Certified correlations of the spin-(½, 1) XYZ chain

Each cell n ∈ ℤ has spins aₙ and bₙ of lengths ½ and 1 (ħ = 1), and

H = Σₙ [−aˣₙbˣₙ − bˣₙaˣₙ₊₁ − 0.25 (aʸₙbʸₙ + bʸₙaʸₙ₊₁) − 2 (aᶻₙbᶻₙ + bᶻₙaᶻₙ₊₁)].

Bound the mean of O = (bᶻₙ)², averaged over n, in every ground state, and then other correlations.

Bounds, including those on probabilities, are rounded outwards (lower ones down, upper ones up). Widths and probabilities come from the printed bounds.

The spectrum of O runs from 0 to 1. A matrix-product state of bond dimension χ = 16 has energy at most U = −2.03747 per cell. A ground state of H is a trial state for H + tΣₙO, so if that operator's energy is at least L(t), then t⟨O⟩ ≥ L(t) − U.

For t = 1, that operator is the sum of the translates of

K = −aˣ₂bˣ₂ − bˣ₁aˣ₂ − 0.25 aʸ₂bʸ₂ − 0.25 bʸ₁aʸ₂ − 2 aᶻ₂bᶻ₂ − 2 bᶻ₁aᶻ₂ + 0.5 (bᶻ₁)² + 0.5 (bᶻ₂)².

The sectors of K begin at −1.075 for even parity under Π(−1)^(s − m) and −1.075 for odd. So ⟨O⟩ ≥ (−1.075 + 2.03747)/1 ≥ 0.962.

For t = −2, take

K = −0.5 aˣ₁bˣ₁ − 0.5 aˣ₂bˣ₂ − bˣ₁aˣ₂ − 0.25 aʸ₂bʸ₂ − 0.25 bʸ₁aʸ₂ − 2 aᶻ₂bᶻ₂ − 2 bᶻ₁aᶻ₂ − 2.75 (bᶻ₁)² + 0.75 (bᶻ₂)².

The sectors of K begin at −4.026 for even parity and −4.026 for odd. So ⟨O⟩ ≤ (−4.026 + 2.03747)/(−2) ≤ 0.995.

Averaged over translations, any state's density matrix on the consecutive sites a₁, b₁, a₂, b₂, a₃, b₃ (written a₁…b₃) has equal marginals on its first and last four spins. Minimizing the energy over all such matrices, at round values of t picked with hindsight from the optimization below, gives:

t | L(t) | ⟨O⟩
−0.5 | −2.5330 | ≤ 0.9911
−0.2 | −2.23558 | ≤ 0.9906
−0.1 | −2.13656 | ≤ 0.9909
0.1 | −1.93870 | ≥ 0.9877
0.2 | −1.83989 | ≥ 0.9879
0.5 | −1.5441 | ≥ 0.9867

With t optimized for each side, and shown rounded, the interval closes as follows. Each row rests on separate certificates, which are not printed. Widths are fractions of the operator's spectral range.

best cluster tried of each length, by L(0) | L(0) | best t (lower, upper) | ⟨O⟩ | width | time
b₁a₂b₂ | −2.052 | 0.83, −5.5 | 0.964 to 0.998 | 3.4% | 0.03 s
a₁…b₂ | −2.0432 | 0.60, −1.6 | 0.968 to 0.995 | 2.7% | 0.04 s
b₁…b₃ | −2.03819 | 0.34, −0.50 | 0.9846 to 0.9917 | 0.71% | 0.2 s
a₁…b₃ | −2.03760 | 0.17, −0.20 | 0.9879 to 0.9906 | 0.27% | 0.9 s

Without any U, a₁…b₃ allows 0 to 1; with U = −1.99999 (χ = 1), 0.946 to 1.

The same method bounds other means. The last two columns, from the density matrix that gives L(0) and from the trial state, are uncertified.

operator | spectral range | proved on a₁…b₃ | width | at L(0) | trial state
aˣₙbˣₙ | 1 | 0.0482 to 0.0567 | 0.85% | 0.0525 | 0.0520
aʸₙbʸₙ | 1 | −0.0519 to −0.0442 | 0.77% | −0.0480 | −0.0479
aᶻₙbᶻₙ | 1 | 0.4877 to 0.4905 | 0.28% | 0.4892 | 0.4893
(bᶻₙ)² | 1 | 0.9879 to 0.9906 | 0.27% | 0.9893 | 0.9895
aˣₙaˣₙ₊₁ | 0.5 | 0.0050 to 0.0094 | 0.88% | 0.0072 | 0.0067
aᶻₙaᶻₙ₊₁ | 0.5 | 0.2387 to 0.2411 | 0.48% | 0.2399 | 0.2400
aʸₙaʸₙ₊₁ | 0.5 | −0.0035 to 0.0004 | 0.78% | −0.0015 | −0.0015
bˣₙbˣₙ₊₁ | 2 | 0.018 to 0.033 | 0.75% | 0.025 | 0.023
bᶻₙbᶻₙ₊₁ | 2 | 0.9747 to 0.9803 | 0.28% | 0.9776 | 0.9780

These averages over n have consequences. The term −0.25 aʸₙbʸₙ has a positive mean energy, at least 0.011. The spin bₙ has z component 0 with mean probability 0.9 to 1.3%. The sign of ⟨aʸₙaʸₙ₊₁⟩ stays open.